Proving the ground-state spin of a seven-site cluster with 12 bonds as the repulsion varies

The seven sites have one orbital each, and the 12 bonds are 1–2–…–7, 1–5, 2–7, 3–6, 3–7, 4–7 and 5–7. The Hamiltonian is H = −t Σ hᵢⱼ + U Σ nᵢ↑nᵢ↓, where hᵢⱼ = Σσ (c†ᵢσ cⱼσ + h.c.) hops along a bond. Here t = −1, so energies are in units of |t|.

E(S) is the finite model's lowest energy with six electrons and total spin S. Which spin is lowest at each point of 2 ≤ U ≤ 6?

Lower bounds are rounded down, intervals where the spin is proved are rounded inwards, and those that contain a crossing outwards. Percentages come from the printed intervals.

The one-electron levels are −2.179, −2, −0.939, 0, 0.651, 0.824 and 3.643, so six free electrons close a shell below a gap of 0.939. Values on a grid prove nothing in between, but each E is a minimum of functions linear in U, and so is concave. It therefore lies above the chord through any two lower bounds, between their points, and below the straight line ⟨H(U)⟩ of any one trial state, whose slope is that state's number of doubly occupied sites. The lower bounds below come from verified Cholesky factorizations (the numbers of multiplets are 490 for S = 0 and 588 for S = 1; 1.3 s in all), and the lines from the lowest state at each point, rounded upwards.

U | E(0) ≥ | line above E(0) | E(1) ≥ | line above E(1) | other spins ≥
2 | −7.7524 | −9.8304 + 1.0391U | −7.4331 | −8.9668 + 0.7669U | −5.4550
3.4 | −6.5099 | −9.0137 + 0.7365U | −6.5044 | −8.4299 + 0.5664U | −4.9803
3.5 | −6.4373 | −8.9419 + 0.7157U | −6.4484 | −8.3858 + 0.5536U | −4.9527
4 | −6.1163 | −8.108 + 0.498U | −6.1869 | −8.1599 + 0.4933U | −4.8258
4.9 | −5.7093 | −7.7167 + 0.4097U | −5.7866 | −7.7438 + 0.3995U | −4.6365
6 | −5.3073 | −7.2573 + 0.3251U | −5.3991 | −7.2541 + 0.3092U | −4.4587

The lines above E(0) from U = 2 and 3.4 meet at U ≈ 2.69894, at a height of −7.0259. The nearest rival chord, under E(1), is at −6.9695 there and clears both ends too, so S = 0 on that whole interval. Between U = 3.4 and 3.5, the chord under E(1) minus the line −9.0137 + 0.7365U above E(0) goes from 0.0052 to −0.01245, which gives S = 0 from 3.4 up to 3.4294. Between U = 4 and 3.5, the chord under E(0) minus the line −8.1599 + 0.4933U above E(1) goes from 0.0704 to −0.00395, which gives S = 1 from 4 down to 3.527. The points were chosen one at a time, each near the middle of a long stretch that was still open. Using every interval's chords and the lines from its two ends, they decide this much:

point added | proved | share of the range left open
2 and 6 | S = 0 on (2, 2.6); S = 1 on (5.7, 6) | 78%
4 | S = 0 on (2, 2.76); S = 1 on (3.79, 4.79) and (5.04, 6) | 32%
3.5 | S = 0 on (2, 3.3); S = 1 on (3.47, 4.79) and (5.04, 6) | 11%
4.9 | S = 0 on (2, 3.3); S = 1 on (3.47, 6) | 4.3%
3.4 | S = 0 on (2, 3.4294); S = 1 on (3.4361, 6) | 0.17%

The singlet and the triplet cross somewhere in 3.4294 ≤ U ≤ 3.4361. At U = 3.4 their lines' slopes are 0.7365 and 0.5664, so raising U favours the triplet.